A quantum Hall bilayer at total filling 2/5 of graphene's N = 3 Landau level, with Yukawa repulsion

Spin-polarized electrons, half in each of two infinite planes, are confined to graphene's N = 3 Landau level, at total filling ν = 2/5, with no tunnelling. Lengths are in magnetic lengths ℓ, and energies in e²/ℓ. The pair potential is v(r) = exp(−0.5r)/r, with transform v̂(k) = 2π/√(k² + 0.25). The level's form factor is F = 1 − (5/4)x + (1/4)x² − (1/96)x³, with x = k². Between the layers it is v_o = v(√(r² + d²)), for separations d = 0.4, 1 and 3. We bound ε, the least interaction energy per particle less the uniform mean field, in this projected model.

Bounds are rounded outwards: lower ones and their terms down, and upper ones (the trial states' energies) up. Gaps and percentages come from the printed numbers.

A particle has on average aₘ ≥ 0 partners of relative angular momentum m in its own layer, and bₘ ≥ 0 in the other. The guiding centres Rⱼ have three nonnegative structure factors s = ⟨|Σⱼσⱼ exp(ik·Rⱼ)|²⟩/N, averaged over angles. In s₊, σ = 1 and the mean density's peak is removed; in s₋, σ = ±1 by layer; and in sₓ, σ flips the layer. With [f] = ∫s f exp(−x/2) dx, x = k² and Laguerre's Lₘ(x),

aₘ = 2/5 − 2(−1)ᵐ + ([Lₘ]₊ + [Lₘ]₋)/2, bₘ = 2/5 + ([Lₘ]₊ − [Lₘ]₋)/2, [Lₘ]ₓ = (−1)ᵐ(2 − bₘ).

The last relation holds because swapping a pair's labels is, by the statistics, swapping its positions. Likewise aₘ = 0 for even m. With U_± = F²(v̂ ± v̂_o)/(8π), ε = ε₀ + ([U₊]₊ + [U₋]₋)/2, where ε₀ = −½∫(U₊ + U₋) exp(−x/2) dx = −0.18007, rounded down. Since s ≥ 0, any W ≤ U has [W] ≤ [U], and any Y ≥ 0 has [Y] ≥ 0. A certificate is a W whose moment the constraints bound from below. Interval arithmetic proves each inequality for all x > 0.

d = 0.4.
W₊ = 0.02905L₀ − 0.00005L₁ + 0.01395L₂ + 0.0045L₃ + 0.01535L₄ + 0.01585L₅ + 0.0083L₆ + 0.0012L₇ = 0.08815 − 0.2402x + 0.42775x²/2 − 0.4324x³/6 + 0.2611x⁴/24 − 0.09085x⁵/120 + 0.0167x⁶/720 − 0.0012x⁷/5040 ≤ U₊
W₋ = 0.01965L₀ + 0.00005L₁ + 0.00915L₂ + 0.0045L₃ + 0.01095L₄ + 0.01035L₅ + 0.0054L₆ + 0.0007L₇ = 0.06075 − 0.1647x + 0.28755x²/2 − 0.2843x³/6 + 0.1682x⁴/24 − 0.05745x⁵/120 + 0.0103x⁶/720 − 0.0007x⁷/5040 ≤ U₋
Y = 0.0002L₀ − 0.0001L₁ + 0.0001L₂ + 0.0001L₄ = 0.0003 − 0.0005x + 0.0007x²/2 − 0.0004x³/6 + 0.0001x⁴/24 ≥ 0

x | 0.5 | 1 | 1.4 | 1.5 | 2 | 4.4 | 6 | 6.9
U₊ | 0.09377 | 0.00004 | 0.02590 | 0.03630 | 0.08784 | 0.04939 | 0.00855 | 0.09191
W₊ | 0.01317 | −0.00010 | 0.01121 | 0.01543 | 0.03801 | 0.02273 | 0.00788 | 0.08354
U₋ | 0.01608 | 0.00001 | 0.00651 | 0.00939 | 0.02559 | 0.02007 | 0.00395 | 0.04495
W₋ | 0.00884 | −0.00101 | 0.00640 | 0.00928 | 0.02509 | 0.01988 | 0.00225 | 0.04208
Y | 0.00013 | 0.00009 | 0.00012 | 0.00013 | 0.00023 | 0.00076 | 0.00090 | 0.00106

So [W₊]₊ + [W₋]₋ − [Y]ₓ = 0.1484 − 0.1763ν + 0.0096b₀ + 0.0049b₂ + 0.009a₃ + 0.0045b₄ + 0.0262a₅ + 0.0055b₅ + 0.0029b₆ + 0.0019a₇ + 0.0005b₇, and ε ≥ −0.18007 + 0.03894 = −0.14113.

d = 1.
W₊ = 0.0329L₀ + 0.0137L₂ + 0.00805L₃ + 0.0173L₄ + 0.0164L₅ + 0.0087L₆ + 0.00165L₇ = 0.0987 − 0.2665x + 0.4708x²/2 − 0.473x³/6 + 0.28755x⁴/24 − 0.10325x⁵/120 + 0.02025x⁶/720 − 0.00165x⁷/5040 ≤ U₊
W₋ = 0.031L₀ + 0.0127L₂ + 0.00805L₃ + 0.0168L₄ + 0.016L₅ + 0.0086L₆ + 0.00165L₇ = 0.0948 − 0.2599x + 0.4613x²/2 − 0.465x³/6 + 0.28355x⁴/24 − 0.10225x⁵/120 + 0.02015x⁶/720 − 0.00165x⁷/5040 ≤ U₋

x | 0.5 | 1 | 1.2 | 1.6 | 4.2 | 5.3 | 6.6 | 10
U₊ | 0.07803 | 0.00003 | 0.00674 | 0.03745 | 0.04973 | 0.00273 | 0.04267 | 0.7726
W₊ | 0.01517 | −0.00008 | 0.00444 | 0.02198 | 0.04180 | 0.00264 | 0.03443 | 0.7624
U₋ | 0.03182 | 0.00002 | 0.00363 | 0.02215 | 0.03897 | 0.00226 | 0.03687 | 0.7122
W₋ | 0.01354 | −0.00096 | 0.00360 | 0.02094 | 0.03888 | −0.00094 | 0.02715 | 0.7106

So [W₊]₊ + [W₋]₋ = 0.1798 − 0.1974ν + 0.0019b₀ + 0.001b₂ + 0.0161a₃ + 0.0005b₄ + 0.0324a₅ + 0.0004b₅ + 0.0001b₆ + 0.0033a₇, and ε ≥ −0.18007 + 0.05042 = −0.12965.

d = 3.
W₊ = 0.035L₀ + 0.01345L₂ + 0.00945L₃ + 0.0187L₄ + 0.01775L₅ + 0.00955L₆ + 0.0021L₇ = 0.106 − 0.2908x + 0.51885x²/2 − 0.52625x³/6 + 0.3242x⁴/24 − 0.11915x⁵/120 + 0.02425x⁶/720 − 0.0021x⁷/5040 ≤ U₊
W₋ = 0.0351L₀ + 0.01355L₂ + 0.00945L₃ + 0.0188L₄ + 0.01775L₅ + 0.00955L₆ + 0.0021L₇ = 0.1063 − 0.2914x + 0.51955x²/2 − 0.52665x³/6 + 0.3243x⁴/24 − 0.11915x⁵/120 + 0.02425x⁶/720 − 0.0021x⁷/5040 ≤ U₋
Y = 0.0002L₀ + 0.0001L₂ + 0.0001L₄ = 0.0004 − 0.0006x + 0.0007x²/2 − 0.0004x³/6 + 0.0001x⁴/24 ≥ 0

x | 0.5 | 1.1 | 1.8 | 4.4 | 6.5 | 10.1 | 10.2 | 15
U₊ | 0.05901 | 0.00165 | 0.04438 | 0.03478 | 0.03203 | 0.7688 | 0.7948 | 0.7158
W₊ | 0.01531 | 0.00152 | 0.03575 | 0.03427 | 0.01800 | 0.7640 | 0.7897 | 0.4135
U₋ | 0.05084 | 0.00156 | 0.04319 | 0.03468 | 0.03200 | 0.7687 | 0.7947 | 0.7158
W₋ | 0.01539 | 0.00150 | 0.03575 | 0.03459 | 0.01831 | 0.7686 | 0.7947 | 0.4694
Y | 0.00018 | 0.00008 | 0.00011 | 0.00042 | 0.00042 | 0.00472 | 0.00505 | 0.05609

So [W₊]₊ + [W₋]₋ − [Y]ₓ = 0.1894 − 0.212ν + 0.0001b₀ + 0.0189a₃ + 0.0355a₅ + 0.0042a₇, and ε ≥ −0.18007 + 0.05230 = −0.12777.

Upper bounds come from Hartree–Fock states. In a coherent one every electron is in the layers' even superposition, and in a staggered one each layer has its own shifted copy of the pattern.

State | d = 0.4 | d = 1 | d = 3
coherent uniform occupation | −0.0582 | −0.0487 | −0.0391
coherent stripes | −0.1080 (period 6.6) | −0.0912 (period 6.6) | −0.0713 (period 6.6)
coherent triangular Wigner crystal | −0.0837 | −0.0723 | −0.0551
coherent triangular crystal of 2-particle bubbles | −0.0981 | −0.0835 | −0.0647
coherent triangular crystal of 3-particle bubbles | −0.1096 | −0.0926 | −0.0723
coherent triangular crystal of 4-particle bubbles | −0.1055 | −0.0892 | −0.0699
coherent triangular crystal of 5-particle bubbles | −0.0944 | −0.0800 | −0.0631
staggered stripes | −0.0985 (period 12.2) | −0.0935 (period 6.3) | −0.0939 (period 6.4)
staggered triangular Wigner crystal | −0.0979 | −0.0964 | −0.0952
staggered square Wigner crystal | −0.0930 | −0.0941 | −0.0945
staggered square crystal of 2-particle bubbles | −0.1099 | −0.1061 | −0.1016

Optimized lower bounds follow, first from the pair constraints up to a given m, and last with one group of them left out.

Constraints | d = 0.4 | d = 1 | d = 3 | Time
s ≥ 0 alone | −0.1801 | −0.1801 | −0.1801 | –
m ≤ 1 | −0.1801 | −0.1801 | −0.1801 | 0.2 s
m ≤ 3 | −0.1801 | −0.1801 | −0.1801 | 0.2 s
m ≤ 5 | −0.1643 | −0.1624 | −0.1622 | 0.2 s
m ≤ 7 | −0.1400 | −0.1295 | −0.1270 | 0.2 s
m ≤ 11 | −0.1397 | −0.1282 | −0.1247 | 0.3 s
m ≤ 15 | −0.1394 | −0.1280 | −0.1245 | 0.5 s
m ≤ 19 | −0.1393 | −0.1279 | −0.1243 | 0.7 s
m ≤ 19 without the statistics' zeros | −0.1395 | −0.1282 | −0.1246 | –
m ≤ 18 without aₘ ≥ 0 | −0.1785 | −0.1785 | −0.1785 | –
m ≤ 19 without bₘ ≥ 0 | −0.1445 | −0.1294 | −0.1244 | –
m ≤ 19 without sₓ ≥ 0 | −0.1393 | −0.1279 | −0.1243 | –

With gaps relative to the best trial energy:
At d = 0.4, −0.1393 ≤ ε ≤ −0.1099 (27%).
At d = 1, −0.1279 ≤ ε ≤ −0.1061 (21%).
At d = 3, −0.1243 ≤ ε ≤ −0.1016 (22%).

The first amplitudes at the relaxations' optima are uncertified, and 0 means under 0.0005.

m | 0 | 1 | 2 | 3 | 4 | 5 | 6 | 7
pseudopotential Vₘ in a layer | 0.213 | 0.110 | 0.120 | 0.0967 | 0.104 | 0.0902 | 0.0646 | 0.0406
d = 0.4, Vₘ across | 0.158 | 0.0989 | 0.0930 | 0.0812 | 0.0765 | 0.0658 | 0.0510 | 0.0373
d = 0.4, aₘ | 0 | 0.30 | 0 | 0 | 0 | 0 | 0 | 0
d = 0.4, bₘ | 0 | 1.54 | 0 | 0.56 | 0 | 0 | 0 | 0.26
d = 1, Vₘ across | 0.104 | 0.0755 | 0.0661 | 0.0583 | 0.0518 | 0.0443 | 0.0363 | 0.0290
d = 1, aₘ | 0 | 0.29 | 0 | 0 | 0 | 0 | 0 | 0
d = 1, bₘ | 0 | 1.49 | 0 | 0.53 | 0 | 0 | 0 | 1.67
d = 3, Vₘ across | 0.0287 | 0.0245 | 0.0213 | 0.0187 | 0.0164 | 0.0143 | 0.0124 | 0.0108
d = 3, aₘ | 0 | 0.39 | 0 | 0 | 0 | 0 | 0 | 0
d = 3, bₘ | 0 | 1.37 | 0 | 0 | 0 | 0.66 | 1.11 | 1.20